Ground-state bootstrap of three planar rotors with antiferromagnetic coupling

The angles φⱼ have period 2π, and nⱼ = −i ∂/∂φⱼ has no cut-off. H = n₁² + n₂² + 2n₃² + V, with
  V = 2 cos φ₁ − 4 cos φ₃ + 3 cos(φ₁ − φ₃) + 3 cos(φ₂ − φ₃).
Bound the ground energy E₀ on both sides.

Bounds, including derived ones, are rounded outwards (lower ones down, upper ones up). Gaps and growth factors come from the printed numbers.

The ground state is invariant under (φ₁, φ₂, φ₃) → (−φ₁, −φ₂, −φ₃). For an angle θ, write i[H, θ] = 2κm with [θ, m] = i, and V′ = i[m, V]. The stationarity of m sin tθ is the recursion 2κt⟨m cos tθ m⟩ = ⟨V′ sin tθ⟩ − ½κt³⟨cos tθ⟩. For instance, at t = 1:
  θ = φ₁: κ = 1, m = n₁, V′ = −2 sin φ₁ − 3 sin(φ₁ − φ₃)
    ⟨m cos θ m⟩ = −0.5 − 0.25⟨cos φ₁⟩ − 0.75⟨cos φ₃⟩ + 0.5⟨cos 2φ₁⟩ + 0.75⟨cos(2φ₁ − φ₃)⟩
  θ = φ₁ − φ₃: κ = 3, m = (n₁ − 2n₃)/3, V′ = (−2 sin φ₁ − 8 sin φ₃ − 9 sin(φ₁ − φ₃) − 6 sin(φ₂ − φ₃))/3
    ⟨m cos θ m⟩ = (−9 + 8⟨cos φ₁⟩ − 2⟨cos φ₃⟩ − 9⟨cos(φ₁ − φ₃)⟩ − 6⟨cos(φ₁ − φ₂)⟩ + 2⟨cos(2φ₁ − φ₃)⟩ − 8⟨cos(φ₁ − 2φ₃)⟩ + 9⟨cos(2φ₁ − 2φ₃)⟩ + 6⟨cos(φ₁ + φ₂ − 2φ₃)⟩)/36
  θ = φ₂ − φ₃: κ = 3, m = (n₂ − 2n₃)/3, V′ = (−8 sin φ₃ − 6 sin(φ₁ − φ₃) − 9 sin(φ₂ − φ₃))/3
    ⟨m cos θ m⟩ = (−9 + 8⟨cos φ₂⟩ − 6⟨cos(φ₁ − φ₂)⟩ − 9⟨cos(φ₂ − φ₃)⟩ − 8⟨cos(φ₂ − 2φ₃)⟩ + 6⟨cos(φ₁ + φ₂ − 2φ₃)⟩ + 9⟨cos(2φ₂ − 2φ₃)⟩)/36

For a real periodic F, H is the local energy ε = (H exp F)/exp F plus a positive form in the operators ∂ⱼ − ∂ⱼF. Take
  F = −cos φ₁ + 0.7 cos φ₃ − 0.3 cos(φ₁ − φ₃) − 0.4 cos(φ₂ − φ₃)
  ∂₁F = sin φ₁ + 0.3 sin(φ₁ − φ₃)
  ∂₂F = 0.4 sin(φ₂ − φ₃)
  ∂₃F = −0.7 sin φ₃ − 0.3 sin(φ₁ − φ₃) − 0.4 sin(φ₂ − φ₃)
  ε = −1.365 + 1.42 cos φ₁ + 0.56 cos φ₂ − 2.9 cos φ₃ + 0.5 cos 2φ₁ + 2.1 cos(φ₁ − φ₃) − 0.24 cos(φ₁ − φ₂) + 1.8 cos(φ₂ − φ₃) + 0.49 cos 2φ₃ + 0.3 cos(2φ₁ − φ₃) − 0.42 cos(φ₁ − 2φ₃) − 0.56 cos(φ₂ − 2φ₃) + 0.135 cos(2φ₁ − 2φ₃) + 0.24 cos(φ₁ + φ₂ − 2φ₃) + 0.24 cos(2φ₂ − 2φ₃)
A sum of squares proves ε ≥ −7.8, so E₀ ≥ −7.8. With more harmonics,
  F = −0.94 cos φ₁ − 0.4 cos φ₂ + 0.9 cos φ₃ − 0.34 cos(φ₁ − φ₃) − 0.46 cos(φ₂ − φ₃) + 0.06 cos(φ₂ − 2φ₃)
  ε = −1.8388 + 1.672 cos φ₁ + 0.428 cos φ₂ − 2.5656 cos φ₃ + 0.4418 cos 2φ₁ + 1.98 cos(φ₁ − φ₃) − 0.3128 cos(φ₁ − φ₂) + 0.08 cos 2φ₂ + 1.404 cos(φ₂ − φ₃) + 0.834 cos 2φ₃ + 0.3196 cos(2φ₁ − φ₃) − 0.612 cos(φ₁ − 2φ₃) + 0.0816 cos(φ₁ − φ₂ + φ₃) + 0.184 cos(2φ₂ − φ₃) − 0.288 cos(φ₂ − 2φ₃) + 0.1734 cos(2φ₁ − 2φ₃) + 0.3128 cos(φ₁ + φ₂ − 2φ₃) + 0.2934 cos(2φ₂ − 2φ₃) + 0.216 cos(φ₂ − 3φ₃) − 0.0816 cos(φ₁ + φ₂ − 3φ₃) − 0.138 cos(2φ₂ − 3φ₃) + 0.0162 cos(2φ₂ − 4φ₃)
Now ε ≥ −7.29, so E₀ ≥ −7.29.

At level L, an operator O combines products of up to L of V's exponentials, and of up to L − 1 with one nⱼ. Every state has ⟨O†O⟩ ≥ 0, and the ground state is stationary and has ⟨O†[H, O]⟩ ≥ 0 too. The least and greatest ⟨H⟩ that they allow bound E₀, by exactly checked semidefinite duals. The gap is from the lower bound to the best trial energy, relative to the zero-point energy, E₀ − min V ≈ 5.31.

L | operators | lower, from ⟨O†O⟩ alone | lower | upper | gap | seconds
1 | 12 | −7.25 | −7.14 | none | 0.085 | 0.1
2 | 62 | −6.730 | −6.701 | −4.42 | 0.0026 | 6

Trial states give E₀ ≤ −6.48 (a product state) and E₀ ≤ −6.687 (all |nⱼ| ≤ 9). With constraints left out at level 2:

restriction | lower | distance from the best trial energy grows by
no exponential multiplies an nⱼ | −6.80 | ×8.1
only multiples of one term's angle | −6.710 | ×1.6
no product of two exponentials | −6.747 | ×4.3
no new operator uses φ₁ | −6.710 | ×1.6
no new operator uses φ₁ − φ₃ | −6.706 | ×1.4

The constraints bound other means too. The last two columns are uncertified.

mean of | certified at level 2, with ⟨H⟩ ≤ the trial energy | an optimum of ⟨O†O⟩ ≥ 0 at level 1 | product state
cos(φ₁ − φ₃) | [−0.7310, −0.7236] | −0.73 | −0.69
cos(φ₂ − φ₃) | [−0.702, −0.679] | −0.71 | −0.64
cos φ₁ | [−0.8189, −0.8110] | −0.82 | −0.83
cos φ₃ | [0.8033, 0.8101] | 0.81 | 0.83
n₁² | [0.643, 0.665] | 0.54 | 0.68
n₁n₂ | [−0.045, −0.026] | −0.026 | 0 within 10⁻⁴
n₃² | [0.655, 0.673] | 0.53 | 0.67

O = −sin φ₁ + 0.8 sin φ₃ + 0.1 sin(φ₁ − φ₃) − 0.6 sin(φ₂ − φ₃) has zero mean, ⟨O[H, O]⟩ ≤ 1.181 and ⟨O²⟩ ≥ 0.498, so E₁ − E₀ ≤ 2.372 (diagonalization gives 1.572). Second-order perturbation theory gives −9.00, which is provably too low. The harmonic approximation min V + ½Σω, with min V ≈ −12 and ω ≈ 1.80, 2.96, 6.63, gives −6.305, which is provably too high.